Three lower bounds compared for a quadratic-plus-quartic potential in two dimensions

(a) A particle in two dimensions has H = −∇² + V with V = r⁴/10 − r²/4 (ħ²/2m = 1). E₀ is its lowest energy. Bound E₀ by a solvable potential, by a factorization and by Temple's inequality.
(b) As in (a), with V = r⁴ − r²/4.

Bounds are rounded outwards (lower ones down, upper ones up), and energy variances are rounded up. Gaps, percentages and ratios of misses come from the rounded numbers as printed.

(a) The ground state has no node, so work among radial states. Here ∇²ψ = ψ″ + ψ′/r, with weight r.

The harmonic potential V₀ = r²/4 has levels eₙ = (1/2)(4n + 2). Since
  V − V₀ + 5/8 = r⁴/10 − r²/2 + 5/8 = (1/10)(r² − 5/2)² ≥ 0
min–max gives E₀ ≥ 1 − 5/8 = 3/8.

For real W(r), integrating ‖ψ′ + Wψ‖² by parts gives H = A†A + U, with A = d/dr + W and U = V + div W − W², where div W = W′ + W/r (it is enough to treat ψ that vanish near r = 0). As A†A ≥ 0, E₀ ≥ inf U, and a number lies under U if the difference can be written with no negative term. With W = br² + a, U = (1/10 − b²)r⁴ − (2ab + 1/4)r² + 3br − a² + a/r, and inf U is largest near a = 0.182 and b = 0.284. For W = 57r²/200 + 9/50,
  div W = 171r/200 + 9/(50r) and W² = 3249r⁴/40000 + 513r²/5000 + 81/2500
  U = 751r⁴/40000 − 1763r²/5000 + 171r/200 − 81/2500 + 9/(50r)
  r(U − 13/20) = 751r⁵/40000 − 1763r³/5000 + 171r²/200 − 853r/1250 + 9/50 = (r − 2/3)²[(r − 2)²(751r/40000 + 17/180) + (32/5625)(r − 35/16)²] + 143r²/67500 + 43r/13500 ≥ 0
so E₀ ≥ 13/20 = 0.65.

Let E₁ be the next level in this sector. The harmonic potential V₀ = 4r²/9 has levels eₙ = (2/3)(4n + 2). Since
  V − V₀ + 49/40 = r⁴/10 − 25r²/36 + 49/40 = (1/10)(r² − 7/2)² + r²/180 ≥ 0
min–max gives E₁ ≥ 4 − 49/40 = 111/40 > 8/3. If E₁ ≥ ρ, then (H − E₀)(H − ρ) ≥ 0, so a state of mean energy η < ρ and variance σ² gives Temple's bounds η − σ²/(ρ − η) ≤ E₀ ≤ η.

For ψ = (1 + r²/3)φ with φ = e^(−r²/2), (H − 1)ψ = (r⁶/30 − 19r⁴/60 + 5r²/12 − 1/3)φ. Averaging over the normalized φ², ⟨rⁿ⁺²⟩/⟨rⁿ⟩ = (n + 2)/2, so ⟨r²⟩ = 1, ⟨r⁴⟩ = 2, ⟨r⁶⟩ = 6, ⟨r⁸⟩ = 24, ⟨r¹⁰⟩ = 120 and ⟨r¹²⟩ = 720. Then
  ‖ψ‖² = ⟨r⁴/9 + 2r²/3 + 1⟩ = 2/9 + 2/3 + 1 = 17/9
  (ψ, (H − 1)ψ) = ⟨r⁸/90 − 13r⁶/180 − 8r⁴/45 + 11r²/36 − 1/3⟩ = 4/15 − 13/30 − 16/45 + 11/36 − 1/3 = −11/20
  ‖(H − 1)ψ‖² = ⟨r¹²/900 − 19r¹⁰/900 + 461r⁸/3600 − 103r⁶/360 + 277r⁴/720 − 5r²/18 + 1/9⟩ = 4/5 − 38/15 + 461/150 − 103/60 + 277/360 − 5/18 + 1/9 = 407/1800
so η = 1 + (−11/20)/(17/9) = 241/340 and σ² = (407/1800)/(17/9) − (99/340)² < 0.035. Thus E₀ ≥ 241/340 − 0.035/(8/3 − 241/340) > 0.6909.

So 0.6909 ≤ E₀ ≤ 0.7089, a gap of 2.1% of the zero-point energy (0.858). Numerically (uncertified) E₀ ≈ 0.70182. On the same scale the lower bounds 0.3750, 0.6500 and 0.6909 miss it by 38%, 6.0% and 1.3%, and the upper by 0.83%. Here Temple's inequality comes 0.05182/0.01092 ≈ 4.7 times closer than the factorization.

(b) The harmonic potential V₀ = 16r²/9 has levels eₙ = (4/3)(4n + 2). Since
  V − V₀ + 17/16 = r⁴ − 73r²/36 + 17/16 = (r² − 73/72)² + 179/5184 ≥ 0
min–max gives E₀ ≥ 8/3 − 17/16 = 77/48.

With W = br² + ar, U = (1 − b²)r⁴ − 2abr³ − (a² + 1/4)r² + 3br + 2a, and inf U is largest near a = 0.993 and b = 0.376. For W = r²/3 + r,
  div W = r + 2 and W² = r⁴/9 + 2r³/3 + r²
  U = 8r⁴/9 − 2r³/3 − 5r²/4 + r + 2
  U − 35/18 = 8r⁴/9 − 2r³/3 − 5r²/4 + r + 1/18 = (r − 1)²(8r²/9 + 10r/9 + 1/18) + r²/36 ≥ 0
so E₀ ≥ 35/18 > 1.944.

The harmonic potential V₀ = 4r² has levels eₙ = 2(4n + 2). Since
  V − V₀ + 289/64 = r⁴ − 17r²/4 + 289/64 = (r² − 17/8)² ≥ 0
min–max gives E₁ ≥ 12 − 289/64 = 479/64 > 22/3.

For ψ = φ = e^(−3r²/4), (H − 3)ψ = (r⁴ − 5r²/2)φ. Averaging over the normalized φ², ⟨rⁿ⁺²⟩/⟨rⁿ⟩ = (n + 2)/3, so ⟨r²⟩ = 2/3, ⟨r⁴⟩ = 8/9, ⟨r⁶⟩ = 16/9 and ⟨r⁸⟩ = 128/27. Then
  (ψ, (H − 3)ψ) = ⟨r⁴ − 5r²/2⟩ = 8/9 − 5/3 = −7/9
  ‖(H − 3)ψ‖² = ⟨r⁸ − 5r⁶ + 25r⁴/4⟩ = 128/27 − 80/9 + 50/9 = 38/27
so η = 3 − 7/9 = 20/9 and σ² = 38/27 − (7/9)² = 65/81. Thus E₀ ≥ 20/9 − (65/81)/(22/3 − 20/9) = 95/46 > 2.065.

So 2.065 ≤ E₀ ≤ 2.223, a gap of 7.2% of the zero-point energy (2.19). Numerically (uncertified) E₀ ≈ 2.1788. On the same scale the lower bounds 1.604, 1.944 and 2.065 miss it by 26%, 11% and 5.2%, and the upper by 2.0%. Here Temple's inequality comes 0.2348/0.1138 ≈ 2.1 times closer than the factorization.